6 + 1 unequal charges on the sphere S² with the Gaussian core exp(−3r²)

7 classical particles lie on the unit sphere in ℝ³: 6 of kind A with charge q = 1 and 1 of kind B with charge q = 2. A pair at chord distance r has the energy qq′ times exp(−3r²). Enclose the lowest total energy E₀.

Bounds are rounded outwards (lower ones down, upper ones up). Unless stated otherwise, gaps come from the printed bounds, and shares of the gap are rounded so that they add up.

With t = x·y = 1 − r²/2, two unit charges have f(t) = exp(6t − 6). The zonal polynomials of S² are P₁ = t, P₂ = (3t² − 1)/2, P₃ = (5t³ − 3t)/2, P₄ = (35t⁴ − 30t² + 3)/8, … By the addition theorem, Σ_ij z_i z_j P_k(t_ij) ≥ 0 for any weights z.

First take z = q. Then any h = Σ c_k P_k ≤ f with c₁, c₂, … ≥ 0 gives E₀ ≥ [64c₀ − 10h(1)]/2, as Σq = 8 and Σq² = 10. That is the Delsarte–Yudin problem for M = 32/5 ≈ 6.4 equal particles. If their low multipoles vanished, a particle's partners would have Σ t^j = M⟨t^j⟩ − 1, with the uniform average ⟨t^j⟩, that is −1, 1.1333, −1, 0.28, … The best h of degree m touches f at the nodes t of their Gauss or Radau rule, with weights w, and proves 5 Σ w f. The table uses the unrounded t and w.
m | t (w) | f(t) | lower bound
1 | −5/27 (5.4) | 0.0008160 | 0.0220
2 | −1 (1.13), 1/33 (4.27) | 6.144×10⁻⁶, 0.002973 | 0.0635
3 | −0.895 (1.39), 0.062 (4.01) | 1.151×10⁻⁵, 0.003597 | 0.0721

A single h touches f at the same t for all pairs, whatever their charges. Instead give pairs of the kinds a and b their own h_ab = c_ab + Σ G_k[a, b] P_k ≤ f. If the matrices G_k are positive semidefinite, each multipole term T_k = ½ Σ_ij q_i q_j G_k[a_i, a_j] P_k(t_ij) is nonnegative, and E is a constant plus Σ_pairs qq′(f − h_ab) + Σ T_k. A certificate of degree 3, checked in interval arithmetic, is
h_AA = 0.018169 + 0.04067 P₁ + 0.03339 P₂ + 0.01225 P₃
h_AB = 0.011799 + 0.02501 P₁ + 0.01872 P₂ + 0.00564 P₃
The lone B has no pair of its own, and G_k[B, B] = 0.01538, 0.0105, 0.0026. The G_k pass an exact positivity test, with determinants 4.5×10⁻⁹, 1.6×10⁻⁷, 4.0×10⁻⁸. The constant is qq′c_ab for each pair, less ½q² Σ_k G_k[a, a] for each particle:
E₀ ≥ 15 × 0.018169 + 12 × 0.011799 − 3 × 0.08631 − 2 × 0.02848 = 0.098233.

Semidefinite programs give the best certificates. The middle columns are the dual optimum's nearest shell with at least 0.05 partners, as t (partners), and are uncertified.
degree | A around A | A around B | lower bound | seconds
1 | −0.144 (5) | −0.216 (6) | 0.0238 | 0.03
2 | 0.097 (3.89) | −0.008 (4.77) | 0.0744 | 0.06
3 | 0.176 (3.3) | 0.039 (4.42) | 0.0983 | 0.08
4 | 0.176 (3.3) | 0.039 (4.42) | 0.0983 | 0.1
7 | 0.184 (3.26) | 0.025 (4.5) | 0.0990 | 0.2
14 | 0.184 (3.25) | 0.024 (4.51) | 0.0990 | 0.3

The best of 800 numerical descents (point group C5v) has its nearest pairs in these ranges (up to four in a row).
pairs | t (partners) | energy of all such pairs
A around A | 0.31 (1.67), 0.04 (1.67), −0.81 (1.67) | 0.0953
A around B | −0.04 (5), −1 (1) | 0.0198
So 0.0990 ≤ E₀ ≤ 0.1151. Relative to the upper bound, the gap is 37% with a single h of degree 3, and with matrices 79% at degree 1, 35% at 2, 15% at 3, 15% at 4, 14% at 7 and 14% at 14.

From unrounded values, the last gap comes from f − h on AA pairs (78%), T₂ (13%), f − h on AB pairs (4%), T₃ (3%) and other terms, each no larger (2% in all). In the degree-14 certificate, the top eigenvectors of G₁, G₂, …, times the charges, weight a B 1.24, 1.13, 1.03 times as much as an A, against the charge ratio 2.